A Delsarte–Yudin test of a cyclic code of length 12 and dimension 9 over GF(2) as a ground state of 1/r on S¹¹

N = 512 classical particles lie on the unit sphere in ℝ¹², and r is the chord between two. The energy E sums 1/r over all 130816 pairs, and E₀ is its minimum. The candidate is the sequences of length 12 over GF(2) that obey the linear recurrence with characteristic polynomial z⁹ + z⁸ + z⁵ + z⁴ + z + 1, with each symbol replaced by ±1 and the whole vector normalized.

Bounds are rounded outwards (lower ones down, upper ones up). Unlike other decimals, differences from a bound (also as percentages) use its printed value.

Words that differ in w places have the inner product 1 − (1/6)w. The code is linear, and listing it gives each word's partners as 12 at w = 2, 135 at w = 4, 216 at w = 6, 135 at w = 8, 12 at w = 10, 1 at w = 12.

With t = x·y = 1 − r²/2, a pair has f(t) = 1/(2 − 2t)^(1/2). The zonal polynomials of S¹¹ are P₁ = t, P₂ = (12t² − 1)/11, P₃ = (14t³ − 3t)/11, P₄ = (224t⁴ − 84t² + 3)/143, P₅ = (288t⁵ − 160t³ + 15t)/143, P₆ = (384t⁶ − 288t⁴ + 48t² − 1)/143, P₇ = (528t⁷ − 504t⁵ + 126t³ − 7t)/143, … Decimals are calculated from unrounded values, and then rounded.
t | partners n | f | P₂ | P₃ | P₄ | P₅
−1 | 1 | 0.5 | 1 | −1 | 1 | −1
−2/3 | 12 | 0.5477226 | 13/33 | −58/297 | 73/1053 | −14/3861
−1/3 | 135 | 0.6123724 | 1/33 | 13/297 | −289/11583 | −7/3861
0 | 216 | 0.7071068 | −1/11 | 0 | 3/143 | 0
1/3 | 135 | 0.8660254 | 1/33 | −13/297 | −289/11583 | 7/3861
2/3 | 12 | 1.224745 | 13/33 | 58/297 | 73/1053 | 14/3861
So E/N = ½ Σ n f = 187.0442. The candidate's structure factors S_k = 1 + Σ n P_k are S₁ = 0, S₂ = 0, S₃ = 0, S₄ = 512/351, S₅ = 0, S₆ = 28672/11583, S₇ = 0, so it's a 3-design. Any configuration's S_k are sums of squares, and for h = Σ c_k P_k,
2E/N = 512c₀ − h(1) + Σ n (f − h) + Σ_(k≥1) c_k S_k.
A bound needs h ≤ f and c₁, c₂, … ≥ 0.

In an ideal 6-design, the 511 partners would have Σt = −1, Σt² = 125/3, Σt³ = −1, Σt⁴ = 57/7, Σt⁵ = −1, Σt⁶ = 13/7. Radau quadrature puts them at −1 and the roots of 9968t³ + 1134t² − 1869t − 81, that is at −1, −0.4735, −0.0426, 0.4024, with weights 0.32, 86.99, 292.06, 131.63. Let h touch f nearby. The divided differences of f at −1, −1/2, −1/2, 0, 0, 2/5, 2/5 start, order by order, with 0.5, 0.1547005, 0.0754991, 0.05862677, 0.04928296, 0.06792219, 0.09816156.
Newton's products expand as
t + 1 = 1 + P₁
(t + 1)(t + 1/2) = 7/12 + (3/2) P₁ + (11/12) P₂
(t + 1)(t + 1/2)² = 5/12 + (41/28) P₁ + (11/6) P₂ + (11/14) P₃
(t + 1)(t + 1/2)²t = 41/336 + (19/28) P₁ + (143/96) P₂ + (11/7) P₃ + (143/224) P₄
(t + 1)(t + 1/2)²t² = 19/336 + (75/224) P₁ + (11/12) P₂ + (715/504) P₃ + (143/112) P₄ + (143/288) P₅
(t + 1)(t + 1/2)²t²(t − 2/5) = 71/13440 + (3/56) P₁ + (33/160) P₂ + (253/504) P₃ + (429/560) P₄ + (143/180) P₅ + (143/384) P₆
So h = 0.7335426 + 0.415238 P₁ + 0.3326088 P₂ + 0.269142 P₃ + 0.1933827 P₄ + 0.1117092 P₅ + 0.03655496 P₆. The slack f − h = (t + 1)(t + 1/2)²t²(t − 2/5)² f⁽⁷⁾(ξ)/5040 is nonnegative, like every derivative of f. Hence E₀/N ≥ (512c₀ − h(1))/2 ≈ (512 × 0.7335426 − 2.092178)/2, and
186.740 ≤ E₀/N ≤ 187.045.

These bounds differ by 0.305, which is 59% of the 0.516 saved over random positions. Of the slack, 0.5% comes from t = −2/3, 1.7% from t = −1/3, 1.4% from t = 1/3, 35.0% from t = 2/3, 46.5% from S₄ and 14.9% from S₆.

Lower degrees give 180.4 (degree 1, contacts at −0.002), 183.7 (degree 2, contacts at −1, 0.08), 186.24 (degree 3, contacts at −0.297, 0.275), 186.54 (degree 4, contacts at −1, −0.22, 0.324) and 186.73 (degree 5, contacts at −0.497, −0.057, 0.397).